Intermediate Hamiltonians for a harmonic trap with a Gaussian plug

In the continuum in three dimensions, H = −½∇² + V(r) (ħ = 1, unit mass), with V(r) = r²/2 + e^(−2r²). Bound the lowest level E with ℓ = 2 and with ℓ = 3, by splitting off a solvable harmonic Hamiltonian H₀ and projecting the rest on N functions. Errors, in brackets, are relative to the kinetic energy.

Bounds are rounded outwards (lower ones down, upper ones up). Errors come from the printed numbers.

Write H = H₀ + W with W > 0. By Cauchy–Schwarz, W ≥ Σ|i⟩(B⁻¹)ᵢⱼ⟨j| for any N functions, where Bᵢⱼ = ⟨i|1/W|j⟩. Bazley takes H₀'s lowest eigenstates, so the levels are bounded below by those of an N×N matrix, but capped at the first level of H₀ that is left out. Ritz's upper bound uses ⟨i|W|j⟩ in place of B⁻¹. Integrals and eigenvalues are enclosed in interval arithmetic, and errors are measured from the middle of a validated node count's interval. The tables give that matrix's lowest eigenvalue, the cap, and the resulting bounds.

For ℓ = 2, 3.5206717 < E < 3.5206718, with a kinetic energy near 1.73, and the next level is between 5.534568 and 5.534569, with a kinetic energy near 2.72. The base potential 0.5r² − 0.25 leaves W = 0.25 + e^(−2r²). H₀'s levels begin 3.25, 5.25 and 7.25, and its first two reduced radial functions are r³e^(−r²/2) and (1 − 2r²/7)r³e^(−r²/2). In the first, ⟨1/W⟩ ≈ 3.77176, whose inverse 0.265128 replaces ⟨W⟩ = 1/4 + √3/81 ≈ 0.271383. For N = 2, with normalized functions, B ≈ [[3.77176, −0.263593], [−0.263593, 3.66875]] and B⁻¹ ≈ [[0.266466, 0.0191451], [0.0191451, 0.273948]].
N | matrix's lowest | cap | lower | Ritz | lower, next level
1 | 3.51513 | 5.25 | 3.5151 (0.32%) | 3.52139 (0.042%) | 5.25 (10%)
2 | 3.51628 | 7.25 | 3.5162 (0.26%) | 3.52104 (0.021%) | 5.524 (0.39%)
3 | 3.51752 | 9.25 | 3.5175 (0.18%) | 3.52087 (0.011%) | 5.5263 (0.30%)
4 | 3.51857 | 45/4 | 3.5185 (0.13%) | 3.520770 (0.0057%) | 5.5284 (0.23%)
6 | 3.519873 | 61/4 | 3.51987 (0.046%) | 3.520698 (0.0015%) | 5.5317 (0.11%)

Lowering the base to 0.5r² − 3.2 makes W more nearly constant, but lowers the caps. In its lowest state, ⟨1/W⟩ ≈ 0.31051164, whose inverse 3.220491 replaces ⟨W⟩ = 3.2 + √3/81 ≈ 3.221383. For N = 2, with normalized functions, B ≈ [[0.3105116, −0.002455945], [−0.002455945, 0.3092446]] and B⁻¹ ≈ [[3.220694, 0.02557796], [0.02557796, 3.233889]].
N | matrix's lowest | cap | lower | Ritz | lower, next level
1 | 3.520491 | 2.3 | 2.30 (71%) | 3.52139 (0.042%) | 2.30 (119%)
2 | 3.520369 | 4.3 | 3.52036 (0.018%) | 3.52104 (0.021%) | 4.30 (45%)
3 | 3.520406 | 6.3 | 3.52040 (0.016%) | 3.52087 (0.011%) | 5.53396 (0.022%)
4 | 3.520478 | 8.3 | 3.52047 (0.012%) | 3.520770 (0.0057%) | 5.53403 (0.020%)
6 | 3.5205926 | 12.3 | 3.520592 (0.0046%) | 3.520698 (0.0015%) | 5.53428 (0.011%)
The cap sets the lower bound on E at N = 1.
The lowered base gives the better lower bound on E at N = 2, 3, 4 and 6.

For ℓ = 3, 4.50699913 < E < 4.50699914, with a kinetic energy near 2.24, and the next level is between 6.514744 and 6.514745, with a kinetic energy near 3.23. With the base 0.5r² − 0.25, H₀'s levels begin 4.25, 6.25 and 8.25, and its first two reduced radial functions are r⁴e^(−r²/2) and (1 − 2r²/9)r⁴e^(−r²/2). In the first, ⟨1/W⟩ ≈ 3.91266, whose inverse 0.255581 replaces ⟨W⟩ = 1/4 + √3/243 ≈ 0.257128. For N = 2, with normalized functions, B ≈ [[3.91266, −0.117487], [−0.117487, 3.83224]] and B⁻¹ ≈ [[0.255816, 0.00784269], [0.00784269, 0.261184]].
N | matrix's lowest | cap | lower | Ritz | lower, next level
1 | 4.50558 | 6.25 | 4.5055 (0.067%) | 4.50713 (0.0058%) | 6.25 (8.2%)
2 | 4.50579 | 8.25 | 4.5057 (0.058%) | 4.507078 (0.0035%) | 6.5112 (0.11%)
3 | 4.506048 | 41/4 | 4.50604 (0.043%) | 4.507047 (0.0021%) | 6.5117 (0.094%)
4 | 4.506304 | 49/4 | 4.50630 (0.031%) | 4.507028 (0.0013%) | 6.5124 (0.073%)
6 | 4.506683 | 65/4 | 4.50668 (0.014%) | 4.5070084 (0.00041%) | 6.5135 (0.039%)

Lowering the base to 0.5r² − 3.2 makes W more nearly constant, but lowers the caps. In its lowest state, ⟨1/W⟩ ≈ 0.311824398, whose inverse 3.2069332 replaces ⟨W⟩ = 3.2 + √3/243 ≈ 3.20713. For N = 2, with normalized functions, B ≈ [[0.31182440, −0.00094981350], [−0.00094981350, 0.31108976]] and B⁻¹ ≈ [[3.206963, 0.009791440], [0.009791440, 3.214536]].
N | matrix's lowest | cap | lower | Ritz | lower, next level
1 | 4.5069332 | 3.3 | 3.30 (54%) | 4.50713 (0.0058%) | 3.30 (99.5%)
2 | 4.5069152 | 5.3 | 4.506915 (0.0038%) | 4.507078 (0.0035%) | 5.30 (38%)
3 | 4.5069223 | 7.3 | 4.506922 (0.0034%) | 4.507047 (0.0021%) | 6.51452 (0.0070%)
4 | 4.5069381 | 9.3 | 4.506938 (0.0027%) | 4.507028 (0.0013%) | 6.51454 (0.0063%)
6 | 4.5069690 | 13.3 | 4.506969 (0.0013%) | 4.5070084 (0.00041%) | 6.51462 (0.0039%)
The cap sets the lower bound on E at N = 1.
The lowered base gives the better lower bound on E at N = 2, 3, 4 and 6.